Bose–Hubbard model on the edge-centred honeycomb lattice at filling 2

Each site of the infinite edge-centred honeycomb lattice (A sites at the corners of hexagons and B sites on their edges) holds any number of bosons, n = b†b. An A site (2/5 of all) has 3 neighbours, and a B site has 2 neighbours.
H = −Σ_⟨ij⟩ K_ij + Σ u_i, with K_ij = b_i†b_j + h.c. and u = 10n(n − 1), to which B sites add 20n.
Bound e, the lowest energy per site at mean density ⟨n⟩ = 2.

Bounds and percentage ranges are rounded outwards (lower ends down, upper ends up). Gaps and other percentages come from the printed numbers.

Anderson's bound writes H as a sum of overlapping cluster Hamiltonians h, each at least its lowest level. A chemical potential handles the density: replacing u by v = u − 42.4n shifts e by −84.8. Each h conserves N = Σ n, so small N can be diagonalized (levels at or near the minimum are rounded down, to certified floors). For the tail of large N, h is bounded by a sum of one-site floors, since ±K_ij ≤ n_i + n_j.
A bond, from A to B, has h = −K₁₂ + (1/3)v₁ + ½v₂. On |0, 4⟩, |1, 3⟩, |2, 2⟩, |3, 1⟩, |4, 0⟩ it is [15.2, −2, 0, 0, 0; −2, −266/15, −√6, 0, 0; 0, −√6, −34, −√6, 0; 0, 0, −√6, −33.6, −2; 0, 0, 0, −2, −248/15]. For N = 0…5 the lowest levels are 0, −14.442, −25.942, −33.638, −36.524, −36.5344. For whole n the floor is (10/3)n² − (277/15)n ≥ 5n − 608/15 on A and 5n² − 17.2n ≥ 5n − 24.4 on B, so h ≥ 5N − 974/15, which is at least −34.9334 from N = 6 on. So e ≥ 84.8 + 1.2 × (−36.5344) ≥ 40.958.

For the star of bonds around an A site, let h be u − 40.5n at the centre, plus the mean of 1.5u − 60.75n − 3K over its 3 neighbours. For N = 0…10 the lowest levels are 0, −40.599, −61.562, −72.905, −83.497, −93.302, −97.281, −98.761, −98.785, −96.696, −89.384. For whole n the floor is 10n² − 53.5n ≥ 7.5n − 93 on the centre and 5n² − 16.25n ≥ 7.5n − 27.5 on each of 3 tips, so h ≥ 7.5N − 175.5, which is at least −93 from N = 11 on. The stars add up to H with u replaced by u − 40.5n, so e ≥ 81 + 0.4 × (−98.785) ≥ 41.486.

Trial states bound e from above. The best Gutzwiller product of one-site states that was found has probabilities P(0), P(1), … ≈ <0.001, 0.009, 0.417, 0.547, 0.027, <0.001, … with |⟨b⟩| = 1.16 on A, and 0.004, 0.407, 0.571, 0.018, <0.001, … with |⟨b⟩| = 0.90 on B. From its unrounded amplitudes, on-site energy 44.5614 and hopping −2.5116 give e ≤ 42.050. Products of clusters of 2 and 1 sites, holding 1/3 of the bonds, give 41.962. Those of 4 and 2 sites, holding 7/12 of the bonds, give 41.884.

In the table, a cluster's bonds first have equal weights within a class, each with its share of its ends. Then each u, n and bond gets its own weight. The chemical potential is optimized for every entry. Sectors up to the listed N (lower for a row's smaller clusters) are certified one by one, on symmetric states, which hold the lowest level by Perron–Frobenius. A double star is a bond and every bond that touches it. Gaps from the reweighted bounds to 41.884 are relative to T = 2.66, the size of the hopping energy in the cluster product.
clusters | sites | N ≤ | states in the largest sector | e ≥ (equal) | e ≥ (reweighted) | gap | seconds
bonds | 2 | 24 | 25 | 40.969 | 40.969 | 34% | 0.1
stars | 4, 3 | 12 | 102 | 41.392 | 41.490 | 15% | 0.3
double stars | 5 | 19 | 4840 | 41.466 | 41.519 | 14% | 4

Once averaged over the lattice's symmetries, a state has the same ⟨n⟩, ⟨u⟩ and ⟨K⟩ throughout each class, and reweighting exploits that. The optimum of the equally weighted double stars has these uncertified averages:
part | averages | its best share of the class's u or K
α: 1 B site of degree 2 | ⟨n⟩ = 1.59, ⟨u⟩ = 44.09 | 0.48
β: 1 A site of degree 3 | ⟨n⟩ = 2.59, ⟨u⟩ = 44.50 | 0.98
γ: 2 B sites of degree 1 | ⟨n⟩ = 1.63, ⟨u⟩ = 45.57 | 0.52
δ: 1 A site of degree 1 | ⟨n⟩ = 2.55, ⟨u⟩ = 42.61 | 0.02
1 bond α–β | ⟨K⟩ = 2.23 | 0.36
2 bonds β–γ | ⟨K⟩ = 2.60 | 0.55
1 bond α–δ | ⟨K⟩ = 2.71 | 0.09
After reweighting, ⟨u⟩ = 44.72 on B sites, ⟨u⟩ = 44.23 on A sites and ⟨K⟩ = 2.50 on bonds. Leaving the weights of n, of u or of the bonds unoptimized gives 41.493, 41.492 or 41.475. With all weights free, also making equivalent sites agree on every P(n) up to n = 5 adds nothing visible. At the reweighted optimum (41.519) the 5-site cluster has N = 10. Thus 41.519 ≤ e ≤ 41.884, and the Gutzwiller bound is too high by 6.2% to 20% of T.

With the hopping scaled by s, using reweighted double stars:
s | e ≥ | Gutzwiller e ≤ | its largest |⟨b⟩|
1/4 | 43.494 | 43.617 | 0.94
1/2 | 42.904 | 43.166 | 1.02
3/4 | 42.242 | 42.644 | 1.10
5/4 | 40.744 | 41.391 | 1.22
3/2 | 39.924 | 40.674 | 1.26
2 | 38.178 (limited by the tail) | 39.103 | 1.33
As e is concave in s, the true hopping energy at s = 1 is at least (38.178 − 41.884)/1 = −3.706 and at most (41.884 − 43.494)/0.75 < −2.146.